Handy–Bessis bounds for a linear rotor in the potential −15 cos θ + 20 cos²θ, with M = 2

A linear rigid rotor at an angle θ to a field has H = J² + V, with V = −15 cos θ + 20 cos²θ, in units of its rotational constant. Its angular momentum about the field is M = 2, and J is not truncated. Bound the lowest level of this sector, E₀.

Bounds, including derived ones, are rounded outwards (lower ones down, upper ones up). Widths and widening factors come from the printed numbers.

Let z = cos θ, with a prime for d/dz. The lowest state has no node, so μₜ = ∫zᵗ Gψ dz, with G = (1 − z²), are the moments of a positive measure. For a test function Gh, (H − E)Gh = GR with
  R = (z² − 1)h″ + 6zh′ + (20z² − 15z + 6 − E)h.
At E = E₀, ∫GRψ dz = 0. Taking h = zᵗ gives
  20μₜ₊₂ − 15μₜ₊₁ + [(t + 2)(t + 3) − E]μₜ − t(t − 1)μₜ₋₂ = 0
With μ₀ = 1, in terms of E and μ₁,
  μ₂ = −0.3 + 0.05E + 0.75μ₁
  μ₃ = (−18 + 3E − 3μ₁ + 4Eμ₁)/80
  μ₄ = (370 − 59E + 4E² − 1245μ₁ + 120Eμ₁)/1600
  μ₅ = (3270 − 609E + 24E² − 1455μ₁ − 132Eμ₁ + 16E²μ₁)/6400
  μ₆ = (−36150 + 6097E − 548E² + 16E³ + 244935μ₁ − 27120Eμ₁ + 720E²μ₁)/128000

Their Hankel matrix must be positive, also when weighted by 1 − z². For instance,
  μ₂ − μ₁² = −0.3 + 0.05E + 0.75μ₁ − μ₁² ≥ 0
  μ₂μ₄ − μ₃² = (−960 + 316E − 32E² + E³ + 3120μ₁ − 510Eμ₁ + 15E²μ₁ − 4680μ₁² + 480Eμ₁² − 20E²μ₁²)/8000 ≥ 0
Where that fails, some h has R > 0, which the integral above forbids at E₀. At E = 4,
  h = z² + 100z + 200
  h′ = 2z + 100
  h″ = 2
  R = 20z⁴ + 1985z³ + 2516z² − 2200z + 398
R is positive for −1 < z < 1, with minimum 17 at z ≈ 0.317. As h > 0 too, the local energy E + R/h exceeds E, and E₀ > 4 (Barta).
At E = 6.143,
  h = z⁶ + 3z⁵ − 3z⁴ − 12.3z³ − 0.9z² + 17.48z + 11.774
  h′ = 6z⁵ + 15z⁴ − 12z³ − 36.9z² − 1.8z + 17.48
  h″ = 30z⁴ + 60z³ − 36z² − 73.8z − 1.8
  R = 20z⁸ + 45z⁷ − 39.143z⁶ − 51.429z⁵ + 28.929z⁴ + 9.6589z³ − 3.1913z² − 0.42964z + 0.116318
R is positive for −1 < z < 1, with minimum 0.0076 at z ≈ 0.209. Also h > 0, so E₀ > 6.143.
At E = 10,
  h = z² − 1.4z − 1
  h′ = 2z − 1.4
  h″ = 2
  R = 20z⁴ − 43z³ + 11z² + 12.2z + 2
R is positive for −1 < z < 1, with minimum 0.35 at z ≈ −0.223. Here h changes sign at z ≈ −0.521. Kept only where h < 0, so that hR < 0, the test function is a trial state of energy below E, so E₀ < 10.
At E = 6.4,
  h = z⁴ + 4z³ + 0.7z² − 7z − 4.55
  h′ = 4z³ + 12z² + 1.4z − 7
  h″ = 12z² + 24z + 1.4
  R = 20z⁶ + 65z⁵ − 10.4z⁴ − 56.1z³ + 11.52z² + 5.05z + 0.42
R is positive for −1 < z < 1, with minimum 0.073 at z ≈ −0.120. Here h changes sign at z ≈ −0.865, so E₀ < 6.4.
The table has the best bounds found as more moments are used, each with an exactly checked h. Diagonalization guides the search for E. The interval's width is relative to the first excitation energy in this sector, E₁ − E₀ ≈ 10.3.

moments up to | matrix size | E₀ | width | seconds
z² | 2 | [3.1, 41.1] | 3.7 | 0.02
z⁴ | 3 | [4.5, 9.2] | 0.46 | 0.02
z⁶ | 4 | [5.93, 6.36] | 0.042 | 0.02
z⁸ | 5 | [6.147, 6.170] | 0.0022 | 0.03
z¹⁰ | 6 | [6.15674, 6.15745] | 6.9×10⁻⁵ | 0.04
z¹² | 7 | [6.1571579, 6.157172] | 1.4×10⁻⁶ | 0.04
z¹⁴ | 8 | [6.1571627, 6.1571629] | 1.9×10⁻⁸ | 0.05

With moments up to z⁶: leaving out the matrix weighted by 1 − z² widens the interval to [5.83, 6.38], by a factor of 1.3.

Perturbation theory about the free rotor multiplies its lowest state by 1 + h₁ + h₂ + …, with
  h₁ = (35z − 20z²)/14
  h₂ = (−22050z + 37875z² − 36750z³ + 9800z⁴)/12348
Its partial sums, of the terms as rounded, compare with the best bounds on E₀ as follows.

order | energy term | sum | (sum − nearer bound)/(E₁ − E₀)
0 and 1 | 62/7 ≈ 8.857 | 8.857 | 0.26
2 | −12625/2058 ≈ −6.135 | 2.722 | −0.33
3 | ≈ 6.605 | 9.327 | 0.31
4 | ≈ −3.768 | 5.559 | −0.058
5 | ≈ −3.798 | 1.761 | −0.43
6 | ≈ 13.015 | 14.776 | 0.84

Let E* be the lowest level for M = 3. With test functions (1 − z²)^(3/2) h,
  R = (z² − 1)h″ + 8zh′ + (20z² − 15z + 12 − E)h
  20μₜ₊₂ − 15μₜ₊₁ + [(t + 3)(t + 4) − E]μₜ − t(t − 1)μₜ₋₂ = 0
  μ₂ = −0.6 + 0.05E + 0.75μ₁
  μ₃ = (−36 + 3E − 35μ₁ + 4Eμ₁)/80
  μ₄ = (1060 − 123E + 4E² − 2325μ₁ + 120Eμ₁)/1600
At E = 12.06,
  h = z⁴ − 100z³ − 20z² + 200z + 155.4
  h′ = 4z³ − 300z² − 40z + 200
  h″ = 12z² − 600z − 40
  R = 20z⁶ − 2015z⁵ + 1143.94z⁴ + 1306z³ − 262.8z² − 143z + 30.676
R is positive for −1 < z < 1, with minimum 1.4 at z ≈ 0.248. Also h > 0, so E* > 12.06.
At E = 12.43,
  h = z⁴ + 5z³ + 1.4z² − 9.5z − 7
  h′ = 4z³ + 15z² + 2.8z − 9.5
  h″ = 12z² + 30z + 2.8
  R = 20z⁶ + 85z⁵ − 3.43z⁴ − 63.15z³ + 15.098z² + 3.085z + 0.21
R is positive for −1 < z < 1, with minimum 0.089 at z ≈ −0.0710. Here h < 0, so the local energy E + R/h is below E, and E* < 12.43.
Moments up to z¹⁴ put E* in [12.2630606, 12.2630608], and E* − E₀ in [6.1058977, 6.1058981].